The spin of two strongly repelling electrons on a ring of 11 sites

The 11 sites have one orbital each, and the 11 bonds are 1–2–…–11 and 1–11. The Hamiltonian is H = −t Σ hᵢⱼ + U Σ nᵢ↑nᵢ↓, where hᵢⱼ = Σσ (c†ᵢσ cⱼσ + h.c.) hops along a bond. Here t = −1, so energies are in units of |t|.

This finite Hubbard model holds two electrons, and E(S) is its lowest energy with total spin S. Which spin does the ground state have at large U, and from which U on can that be proved?

Each U that suffices for the proof is rounded up (after a tiny safety margin that can shift even round values).

The one-electron levels are −1.9190 (twice), −1.3097 (twice), −0.2846 (twice), 0.8308 (twice), 1.6825 (twice) and 2. The fully polarized state fills the lowest two, for an energy of −3.8380 at any U. Let T be the hopping, P project on states with no doubly occupied site, and Q = 1 − P. At U = ∞ only PTP is left.

S | multiplets in P | in Q | lowest of T | lowest of PTP
0 | 55 | 11 | −3.8380 | −3.6825
1 | 55 | 0 | −3.8380 | −3.8380

The triplet wins at U = ∞, and since that state feels no repulsion, its energy E* ≈ −3.8380 is an upper bound at every U. For another spin, let γ be the height of PTP above E*, and κ the depth of T below E*, so that Q(H − E*)Q ≥ U − κ. With B = QTP, the Schur complement shows that this spin lies above E* once U > κ + ‖B(PTP − E*)⁻¹B†‖, and more crudely once U > κ + ‖B‖²/γ. For S = 0 the crude value is about 0.0000 + 8.00/0.1555. Keeping all of QHQ gives the exact U at which the spin passes E*. Each value is rounded up and verified (<0.01 s in all), and covers every larger U.

S | κ | γ | ‖B‖² | U that suffices: crude | with the resolvent | with all of QHQ
0 | 0.0000 | 0.1555 | 8.00 | 51.5 | 3.84 | 0.01

So the ground state is a triplet for every U ≥ 0.01. The two electrons all fit in the lowest, degenerate level, so κ = 0 and reversing a spin can gain no hopping energy. Each other spin starts at or above E* and is concave in U, so it lies above E* for every U > 0. This is flat-band ferromagnetism. Uncertified values of E(S) − E*, for the spins that depend on U, are:

U | S = 0
0.5 | 0.036
1 | 0.060
2 | 0.088
5 | 0.121
10 | 0.136

Other electron numbers N < 11 go the same way, where no spin has over 2600 multiplets. Near ties at U = ∞ are left undecided. Each other spin listed has no states in Q, and so stays above E* at every U.

N | E* | other S | κ | γ
3 | −5.3407 (S = 1/2) | 3/2 | −0.1930 | 0.1930
4 | −6.457 (S = 0 or 2, within 0.01) | – | – | –